Which solvable potential comes closest to the soft-core Coulomb potential?

In the continuum in three dimensions, H = −½∇² + V(r) in atomic units, with V(r) = −1/√(r² + 25). With n radial nodes, bound the levels (n = 1, ℓ = 2), (n = 2, ℓ = 1), (n = 0, ℓ = 4) and (n = 2, ℓ = 3) by pointwise comparison with solvable potentials. Errors, in brackets, are relative to the binding energy.

Bounds are rounded outwards (lower ones down, upper ones up). Errors and the gap come from the printed numbers.

Let U be V plus the centrifugal term. If U − W ≥ c everywhere, min–max puts each level above c plus W's level, and U − W ≤ c puts it below. Each c is proved in interval arithmetic, for rounded parameters. Only some of the forms tried are listed. On each side the last is the best, leaving aside any that barely improves on a simpler one. Errors are measured from the middle of the node count's interval.

For n = 1, ℓ = 2, U = −1/√(r² + 25) + 3/r², and a validated node count gives −0.026068 < E < −0.026067.
- The Coulomb form, W = ½[s(s − 1)/r² − b/r], has the level ½[−b²/(2n + 2s)²]. With s = 3 and b = 1.79: W = 3/r² − 0.895/r and U − W ≥ −0.00381, tightest at r ≈ 18. Adding ½[−(1.79/8)²] ≈ −0.02503 gives E ≥ −0.0289 (11%).
- The Pöschl–Teller form, W = ½[α²s(s − 1)/sinh²(αr) − α²b(b + 1) sech²(αr)], has the level ½[−α²(b − s − 2n)²] if b > s + 2n. With α = 0.06, s = 2.28 and b = 5.84: W = 0.00525312/sinh²(0.06r) − 0.07190208 sech²(0.06r) and U − W ≥ −0.02279, tightest at r ≈ 7.6 and 28. Adding ½[−(0.06·1.56)²] ≈ −0.00438 gives E ≥ −0.0272 (4.3%).
- From below, the search found no gain from moving s away from 3 in the Coulomb form.
- The oscillator form, W = ½[s(s − 1)/r² + b²r²], has the level ½[b(4n + 2s + 1)]. With s = 3 and b = 0.00547: W = 3/r² + 0.00001496045r² and U − W ≤ −0.04619, tightest at r ≈ 32. Adding ½[0.00547·11] ≈ 0.03009 gives E ≤ −0.0161 (38%).
- Pöschl–Teller, with α = 0.031, s = 3 and b = 11.3: W = 0.002883/sinh²(0.031r) − 0.066784695 sech²(0.031r) and U − W ≤ 0.00024, tightest at r ≈ 24 and ∞. Adding ½[−(0.031·6.3)²] ≈ −0.01907 gives E ≤ −0.0188 (28%).
- Kratzer, with s = 3.68 and b = 2.2: W = 4.9312/r² − 1.1/r and U − W ≤ 0.001691, tightest at r ≈ 24. Adding ½[−(2.2/9.36)²] ≈ −0.027623 gives E ≤ −0.02593 (0.53%).
- From above, the search found no gain from moving s away from 3 in the oscillator form.
The gap is 4.9%. This is how far the two best curves lie from U:
r | 6.4 | 12 | 26 | 34 | 43
probability inside r | 2% | 15% | 48% | 84% | 98%
Pöschl–Teller, below | 0.00124 | 0.00269 | 0.00009 | 0.00062 | 0.00282
Kratzer, above | 0.00009 | 0.00036 | 0.00001 | 0.00011 | 0.00025

For n = 2, ℓ = 1, U = −1/√(r² + 25) + 1/r², and a validated node count gives −0.023275 < E < −0.023274.
- Coulomb, with s = 2 and b = 1.79: W = 1/r² − 0.895/r and U − W ≥ −0.00381, tightest at r ≈ 18. Adding ½[−(1.79/8)²] ≈ −0.02503 gives E ≥ −0.0289 (24%).
- Pöschl–Teller, with α = 0.064, s = 1.53 and b = 6.64: W = 0.0016607232/sinh²(0.064r) − 0.1038942208 sech²(0.064r) and U − W ≥ −0.02337, tightest at r ≈ 4.8 and 31. Adding ½[−(0.064·1.11)²] ≈ −0.00252 gives E ≥ −0.0259 (11%).
- Oscillator, with s = 2 and b = 0.00351: W = 1/r² + 0.00000616005r² and U − W ≤ −0.03449, tightest at r ≈ 43. Adding ½[0.00351·13] ≈ 0.02282 gives E ≤ −0.0116 (50%).
- Pöschl–Teller, with α = 0.025, s = 2 and b = 12.8: W = 0.000625/sinh²(0.025r) − 0.0552 sech²(0.025r) and U − W ≤ 0.00025, tightest at r ≈ 30 and ∞. Adding ½[−(0.025·6.8)²] ≈ −0.01445 gives E ≤ −0.0142 (39%).
- Kratzer, with s = 2.93 and b = 2.15: W = 2.82745/r² − 1.075/r and U − W ≤ 0.000939, tightest at r ≈ 35. Adding ½[−(2.15/9.86)²] ≈ −0.023773 gives E ≤ −0.02283 (1.9%).

For n = 0, ℓ = 4, U = −1/√(r² + 25) + 10/r², and a validated node count gives −0.0190662 < E < −0.0190661.
- Coulomb, with s = 5 and b = 1.9: W = 10/r² − 0.95/r and U − W ≥ −0.001233, tightest at r ≈ 27. Adding ½[−(1.9/10)²] ≈ −0.018050 gives E ≥ −0.01929 (1.2%).
- Pöschl–Teller, with α = 0.038, s = 3.61 and b = 6.16: W = 0.0068027562/sinh²(0.038r) − 0.0318442432 sech²(0.038r) and U − W ≥ −0.01454, tightest at r ≈ 18 and 34. Adding ½[−(0.038·2.55)²] ≈ −0.004695 gives E ≥ −0.01924 (0.91%).
- Oscillator, with s = 5 and b = 0.0057: W = 10/r² + 0.000016245r² and U − W ≤ −0.04745, tightest at r ≈ 31. Adding ½[0.0057·11] ≈ 0.03135 gives E ≤ −0.0161 (16%).
- Pöschl–Teller, with α = 0.027, s = 5 and b = 11.9: W = 0.00729/sinh²(0.027r) − 0.055954395 sech²(0.027r) and U − W ≤ 0.00017, tightest at r ≈ 29 and ∞. Adding ½[−(0.027·6.9)²] ≈ −0.01735 gives E ≤ −0.0171 (10%).
- Kratzer, with s = 5.4 and b = 2.17: W = 11.88/r² − 1.085/r and U − W ≤ 0.001198, tightest at r ≈ 30. Adding ½[−(2.17/10.8)²] ≈ −0.0201856 gives E ≤ −0.018987 (0.42%).

For n = 2, ℓ = 3, U = −1/√(r² + 25) + 6/r², and a validated node count gives −0.012976 < E < −0.012975.
- Pöschl–Teller, with α = 0.033, s = 2.57 and b = 8.35: W = 0.00219700305/sinh²(0.033r) − 0.04251047625 sech²(0.033r) and U − W ≥ −0.012092, tightest at r ≈ 12 and 55. Adding ½[−(0.033·1.78)²] ≈ −0.001725 gives E ≥ −0.01382 (6.5%).
- Coulomb, with s = 4 and b = 1.95: W = 6/r² − 0.975/r and U − W ≥ −0.000434, tightest at r ≈ 38. Adding ½[−(1.95/12)²] ≈ −0.013203 gives E ≥ −0.01364 (5.1%).
- Oscillator, with s = 4 and b = 0.00155: W = 6/r² + 0.00000120125r² and U − W ≤ −0.02005, tightest at r ≈ 75. Adding ½[0.00155·17] ≈ 0.01318 gives E ≤ −0.0068 (48%).
- Pöschl–Teller, with α = 0.014, s = 4 and b = 17.2: W = 0.001176/sinh²(0.014r) − 0.03067792 sech²(0.014r) and U − W ≤ 0.00009, tightest at r ≈ 55 and ∞. Adding ½[−(0.014·9.2)²] ≈ −0.00829 gives E ≤ −0.0082 (37%).
- Kratzer, with s = 4.47 and b = 2.12: W = 7.75545/r² − 1.06/r and U − W ≤ 0.000603, tightest at r ≈ 45. Adding ½[−(2.12/12.94)²] ≈ −0.013421 gives E ≤ −0.01281 (1.3%).

By these comparisons, the step from (n = 1, ℓ = 2) up to (n = 2, ℓ = 1) is between 0.00003 and 0.0044, which proves their order.